Ground state of 25 particles with the inverse-cube repulsion 1/r³ in a hard-walled ball

25 identical classical particles are confined to the ball ρ ≤ 1 in 3 dimensions. Each of the 300 pairs adds v = 1/r³, with r the straight-line distance. Enclose the lowest energy E₀ over all configurations.

Bounds are rounded outwards (lower ones down, upper ones up). Gaps come from the printed bounds, and shares of the gap are rounded so that they add up.

The tangent in r² at r = 1.44 gives v ≥ 0.83724 − 0.24226r² (rounded outwards). All points lie in a ball of squared radius 1, so Σ_pairs r² ≤ 625, and E₀ ≥ 99.

The best of 600 numerical descents (point group O), with its particles grouped by ρ, and with distances and energies from the unrounded positions:
particles | ρ | nearest r | Σv within
1 | 0 | 1 | 0
24 | 1 | 0.722 | 213.89
Pairs between rows add 24.00. The total, verified and rounded up, gives E₀ ≤ 237.9.

Let K(x, x′) = Σ_m K_m(ρ, ρ′) P_m(cos γ), with Legendre polynomials of the angle γ at the centre. If each K_m is a positive semidefinite form in a few functions of ρ, then Σ_ij K, with i = j included, is a sum of squares. Subtracting it and sharing the one-body terms among the pairs gives E₀ ≥ 300 min [v − 2K(x, x′) + W(x) + W(x′)] with W = −K(x, x)/24. With functions adapted to the trial configuration above, a semidefinite program picks K at sampled positions, and the minimum is then bounded rigorously on small cells that cover all positions. Its dual, the relaxed optimum, is a pair distribution that no configuration need have. The table gives its (uncertified) particle count and mean ρ in zones cut midway between the rows above, omitting zones with under 0.01 and merging neighbours whose means nearly coincide. Gaps are relative to 25a|v′(a)| = 199, with a = 0.722 the median nearest distance.
functions for m = 0, 1, … | relaxed optimum | lower bound | gap | seconds
3 1 1 1 | 25 at 1 | 179.1 | 30% | 6.5
4 2 2 1 1 1 | 25 at 1 | 223.2 | 7.4% | 6.9
5 3 2 2 2 1 1 1 | 1 at ≈0, 24 at 1 | 235.8 | 1.1% | 7.0
5 4 3 3 2 2 1 1 1 1 1 | 1 at ≈0, 24 at 1 | 235.8 | 1.1% | 7.2
6 4 4 3 3 3 3 2 2 1 1 1 1 | 1 at ≈0, 24 at 1 | 236.2 | 0.85% | 6.6

A harmonic costs nothing on a thin shell where its own sum vanishes. On the trial's largest row, the unrounded angles give Σ_ij P_m(cos γ) = 0, 0, 0, 0.21, 0, 0.68, 0, 55.73, 104.12, 18.61, 0, 11.11 for m = 1 to 12. Of the best kernel's gap of 1.7 (with shares from unrounded values), 19% is the trial's Σ_ij K, led by m = 4 (10%) and m = 6 (9%). Passing from sampled positions to whole cells loses 6%, and the rest is pairs above the minimum.

The number n of particles with ρ < 0.5 is 1 in the trial and 1 in the best kernel's relaxed optimum. Once n is fixed, pairs with two, one or no particles there can have separate minima. For n = 1 a new kernel gives 24 × 0.8564 + 276 × 0.7815 ≥ 236.2. One more kernel is made for n = 0 and one for n = 2 to 25 together (25 s in all), and each n takes the best bound from any kernel, the earlier ones included:
n | E, at least
0 | 236.4
1 | 236.2
2 | 244.2
3 | 253.7
4 to 25 | 263.8
Bounds above 237.9 rule out all but n = 0 and 1 for a ground state. In all, 236.2 ≤ E₀ ≤ 237.9, a gap of 0.85% against the tangent's 70%.